A ladder of bounds on the lowest ¹A₁, ³B₂ and ¹B₂ levels of Li₂H₂⁶⁺ (R × 3R/2 rectangle, R = 1.25 bohr)

Two electrons move in the continuum around fixed nuclei: Li(1), H(1), H(2) and Li(2) go round a rectangle, whose side Li(1)–H(1) is R and whose side H(1)–H(2) is 3R/2, where R = 1.25. In atomic units Ĥ = h₁ + h₂ + 1/r₁₂, with h = −∇²/2 − 3/r_Li(1) − 1/r_H(1) − 1/r_H(2) − 3/r_Li(2). Energies omit the nuclear repulsion, 2·3/1.25 + 1/1.875 + 9/1.875 + 2·3/2.253 ≈ 12.796. The point group is C2v, with Li(1) at (0, −0.94, −0.31), H(1) at (0, −0.94, 0.94), H(2) at (0, 0.94, 0.94) and Li(2) at (0, 0.94, −0.31). In each of the sectors ¹A₁ (totally symmetric), ³B₂ (transforming like y) and ¹B₂, the levels are E₀ ≤ E₁ ≤ …, with each multiplet counted once. Enclose E₀.

Bounds are rounded outwards (lower ones and ρ down, upper ones up). Percentage gaps come from the printed numbers.

The simplest bound unites the centres. With the hydrogen-like g_A = −∇²/2 − 8/r_A, h = (3/8)g_Li(1) + (1/8)g_H(1) + (1/8)g_H(2) + (3/8)g_Li(2), so dropping the repulsion and filling each g's shells gives at least −64 for singlets (1s²) and −40 for triplets (1s 2s). The states of h below −1.55 are counted by the eigenvalues above 1 of its Birman–Schwinger kernel. Expanding that in 2024 Sturmians, with a bound on the rest, shows that eigenvalue number 28 is at most 0.977, so there are only 27: 11×a₁ + 7×b₂ + 6×b₁ + 3×a₂. Gaussian orbitals |i⟩ approximate those, and 4×a₁ + 4×b₂ + 3×b₁ + a₂ more allow for correlation. Bounds on their residuals prove h ≥ Σ eᵢ|i⟩⟨i| − 1.55(1 − P), where P projects on all 39. These are the main ones used below, with their radius about the centre of charge, their mean inverse distance from each kind of centre (which shows where they sit) and their e:

orbital | √⟨r²⟩ | ⟨1/r_Li(1)⟩ | ⟨1/r_H(1)⟩ | e
1a₁ | 1.07 | 1.71 | 0.65 | −7.520
1b₂ | 1.12 | 1.82 | 0.64 | −7.251
2a₁ | 1.30 | 0.81 | 0.98 | −4.506
3a₁ | 1.34 | 0.93 | 0.61 | −3.911
2b₂ | 1.6 | 0.73 | 1.04 | −3.784

¹A₁ has 15·16/2 (a₁⊗a₁) + 11·12/2 (b₂⊗b₂) + 9·10/2 (b₁⊗b₁) + 4·5/2 (a₂⊗a₂) = 241 configurations. ³B₂ has 15·11 (a₁⊗b₂) + 9·4 (b₁⊗a₂) = 201 configurations. ¹B₂ has 15·11 (a₁⊗b₂) + 9·4 (b₁⊗a₂) = 201 configurations. Without repulsion a configuration has its bare energy, the sum of its e. A state with an electron outside P is only known to lie above −7.520 − 1.55 = −9.070, a ceiling on every bound from these orbitals. Bazley's projection restores part of the repulsion: by Cauchy–Schwarz, 1/r₁₂ is at least the operator that is (Q r₁₂ Q)⁻¹ on a set Q of configurations and 0 elsewhere, so that replacement lowers every level.

Alone in Q, a configuration is lifted by 1/⟨r₁₂⟩, which is less than its true ⟨1/r₁₂⟩, while the others stay at their bare energies. The lowest few are:

sector | configuration | bare | ⟨r₁₂⟩ | bare + 1/⟨r₁₂⟩ | ⟨1/r₁₂⟩
¹A₁ | (1a₁)² | −7.520 − 7.520 = −15.040 | 1.294 | −14.27 | 1.19
¹A₁ | (1b₂)² | −7.251 − 7.251 = −14.502 | 1.340 | −13.76 | 1.25
¹A₁ | 1a₁ 2a₁ | −7.520 − 4.506 = −12.026 | 1.591 | −11.40 | 0.834
¹A₁ | 1a₁ 3a₁ | −7.520 − 3.911 = −11.431 | 1.465 | −10.75 | 0.969
³B₂ | 1a₁ 1b₂ | −7.520 − 7.251 = −14.771 | 1.903 | −14.25 | 0.561
³B₂ | 1b₂ 2a₁ | −7.251 − 4.506 = −11.757 | 1.712 | −11.17 | 0.678
³B₂ | 1a₁ 2b₂ | −7.520 − 3.784 = −11.304 | 1.866 | −10.77 | 0.639
³B₂ | 1b₂ 3a₁ | −7.251 − 3.911 = −11.162 | 1.619 | −10.54 | 0.765
¹B₂ | 1a₁ 1b₂ | −7.520 − 7.251 = −14.771 | 0.7357 | −13.41 | 1.86
¹B₂ | 1b₂ 2a₁ | −7.251 − 4.506 = −11.757 | 1.655 | −11.15 | 0.807
¹B₂ | 1a₁ 2b₂ | −7.520 − 3.784 = −11.304 | 1.835 | −10.76 | 0.736
¹B₂ | 1b₂ 3a₁ | −7.251 − 3.911 = −11.162 | 1.459 | −10.48 | 0.933

With Q made of all configurations of the lowest orbitals (22 s in all), each sector's first two levels are bounded as follows:

orbitals | size of Q in ¹A₁ | E₀ ≥ | E₁ ≥ | size of Q in ³B₂ | E₀ ≥ | E₁ ≥ | size of Q in ¹B₂ | E₀ ≥ | E₁ ≥
1 | 1 | −14.502 | −14.268 | 0 | −14.771 | −11.757 | 0 | −14.771 | −11.757
2 | 2 | −14.316 | −13.337 | 1 | −14.246 | −11.757 | 1 | −13.412 | −11.757
3 | 4 | −14.315 | −13.321 | 2 | −14.245 | −11.304 | 2 | −13.397 | −11.304
4 | 7 | −14.307 | −13.296 | 3 | −14.233 | −11.304 | 3 | −13.381 | −11.304
6 | 10 | −14.306 | −13.284 | 6 | −14.233 | −11.174 | 6 | −13.369 | −11.150
9 | 18 | −14.299 | −13.261 | 13 | −14.228 | −11.167 | 13 | −13.342 | −11.145
13 | 35 | −14.299 | −13.251 | 26 | −14.228 | −11.160 | 26 | −13.331 | −11.137
27 | 121 | −14.295 | −13.236 | 95 | −14.225 | −11.154 | 95 | −13.316 | −11.131
33 | 178 | −14.292 | −13.204 | 141 | −14.222 | −11.146 | 141 | −13.285 | −11.122
39 | 241 | −14.285 | −13.136 | 201 | −14.219 | −11.142 | 201 | −13.210 | −11.116

For a normalized ψ of K symmetrized correlated Gaussians, λ = ⟨Ĥ⟩ is an upper bound and r = (Ĥ − λ)ψ is the residual. If λ < ρ ≤ E₁, then (Ĥ − E₀)(Ĥ − ρ) ≥ 0, which gives Temple's E₀ ≥ λ − ‖r‖²/(ρ − λ). Even with half its kinetic energy, h is certified to stay above −14. So with T the electrons' kinetic energy and any s > 0, Ĥ + c ≥ (T + s)/2 for c = 28 + s/2. Dividing the product by Ĥ + c discounts the residual's short wavelengths, and gives the weighted bound E₀ ≥ λ − μ(ρ + c)/(ρ − λ) for a certified μ ≥ 2⟨r|(T + s)⁻¹|r⟩. Both norms are rounded up far enough to cover the rounding of λ.

¹A₁ has ρ = −13.136, s = 5 and c = 30.5:

K | λ | ‖r‖² | μ | Temple's bound | weighted bound | seconds
4 | −14.184 | 29.2 | 0.129 | −42.1 | −16.322 | 0.1
8 | −14.240 | 14.1 | 0.0384 | −27.1 | −14.844 | 0.2
16 | −14.257 | 8.59 | 0.00905 | −21.92 | −14.398 | 0.6
32 | −14.2608 | 3.63 | 0.00138 | −17.49 | −14.2822 | 1.6
64 | −14.26134 | 1.64 | 0.000163 | −15.72 | −14.26386 | 4.9
128 | −14.261403 | 0.672 | 1.75×10⁻⁵ | −14.859 | −14.261674 | 18
256 | −14.2614092 | 0.340 | 2.83×10⁻⁶ | −14.564 | −14.2614529 | 64

In the last row ρ − λ = 1.1254092, so the weighted bound subtracts 2.83×10⁻⁶·17.364/1.1254092 ≤ 0.0000437.

³B₂ has ρ = −11.142, s = 5 and c = 30.5:

K | λ | ‖r‖² | μ | Temple's bound | weighted bound | seconds
4 | −14.149 | 28.9 | 0.112 | −23.76 | −14.871 | 0.2
8 | −14.192 | 13.7 | 0.0159 | −18.69 | −14.293 | 0.3
16 | −14.1985 | 6.29 | 0.00325 | −16.26 | −14.2191 | 0.6
32 | −14.19985 | 2.81 | 0.000483 | −15.119 | −14.20291 | 1.6
64 | −14.200030 | 1.26 | 5.70×10⁻⁵ | −14.613 | −14.200391 | 4.7
128 | −14.2000497 | 0.539 | 6.02×10⁻⁶ | −14.377 | −14.2000879 | 16
256 | −14.20005158 | 0.321 | 1.17×10⁻⁶ | −14.306 | −14.20005899 | 62

In the last row ρ − λ = 3.05805158, so the weighted bound subtracts 1.17×10⁻⁶·19.358/3.05805158 ≤ 0.00000741.

¹B₂ has ρ = −11.116, s = 5 and c = 30.5:

K | λ | ‖r‖² | μ | Temple's bound | weighted bound | seconds
4 | −12.987 | 25.1 | 0.134 | −26.5 | −14.376 | 0.1
8 | −13.034 | 18.5 | 0.0471 | −22.68 | −13.511 | 0.3
16 | −13.0511 | 7.14 | 0.00904 | −16.75 | −13.1417 | 0.6
32 | −13.0552 | 3.62 | 0.00168 | −14.93 | −13.0720 | 1.5
64 | −13.05588 | 1.55 | 0.000232 | −13.855 | −13.05820 | 4.1
128 | −13.055964 | 0.565 | 2.83×10⁻⁵ | −13.348 | −13.056247 | 15
256 | −13.0559733 | 0.299 | 4.09×10⁻⁶ | −13.211 | −13.0560142 | 59

In the last row ρ − λ = 1.9399733, so the weighted bound subtracts 4.09×10⁻⁶·19.384/1.9399733 ≤ 0.0000409.

Here are the lower bounds together. In brackets is each one's gap to the best upper bound, relative to the ionization energy (the ion's ground energy, from a separate trial function, less this level's upper bound: −7.513 + 14.261 = 6.748 for ¹A₁, −7.513 + 14.200 = 6.687 for ³B₂, −7.513 + 13.055 = 5.542 for ¹B₂).

method | ¹A₁ | ³B₂ | ¹B₂
united centres | −64 (737%) | −40 (386%) | −64 (919%)
bare | −15.040 (12%) | −14.771 (8.5%) | −14.771 (31%)
Bazley, one configuration | −14.502 (3.6%) | −14.246 (0.69%) | −13.412 (6.4%)
Bazley, 39 orbitals | −14.285 (0.35%) | −14.219 (0.28%) | −13.210 (2.8%)
Temple | −14.564 (4.5%) | −14.306 (1.6%) | −13.211 (2.8%)
weighted | −14.2614529 (0.00065%) | −14.20005899 (0.00011%) | −13.0560142 (0.00074%)
E₀ ∈ | [−14.2614529, −14.2614092] | [−14.20005899, −14.20005158] | [−13.0560142, −13.0559733]

³B₂ − ¹A₁ is in [0.06135021, 0.06140132], and the first row whose bound on ³B₂ proves that order is "Bazley, one configuration". ¹B₂ − ¹A₁ is in [1.2053950, 1.2054796], and the first row whose bound on ¹B₂ proves that order is "Bazley, one configuration". Adding at least 12.795 for the centres puts ¹A₁ above −1.467, at least 7.533 above separated ground-state Li²⁺ + Li²⁺ + H⁺ + H⁺ (−9/2 − 9/2 = −9). Adding at least 12.795 for the centres puts ³B₂ above −1.406, at least 7.594 above separated ground-state Li²⁺ + Li²⁺ + H⁺ + H⁺. The lowest triplet is ³B₂, as the same methods give ³A₁ ≥ −11.395, ³B₁ ≥ −10.754 and ³A₂ ≥ −10.495. The last trial functions have these means, which are not bounds (Σ runs over the electrons, and equivalent centres are averaged):

state | kinetic energy | r₁₂ | 1/r₁₂ | Σ1/r_Li(1) | Σ1/r_H(1)
¹A₁ | 8.509 | 1.86 | 0.605 | 3.465 | 1.291
³B₂ | 8.973 | 1.93 | 0.550 | 3.525 | 1.287
¹B₂ | 7.328 | 0.870 | 1.548 | 3.218 | 1.311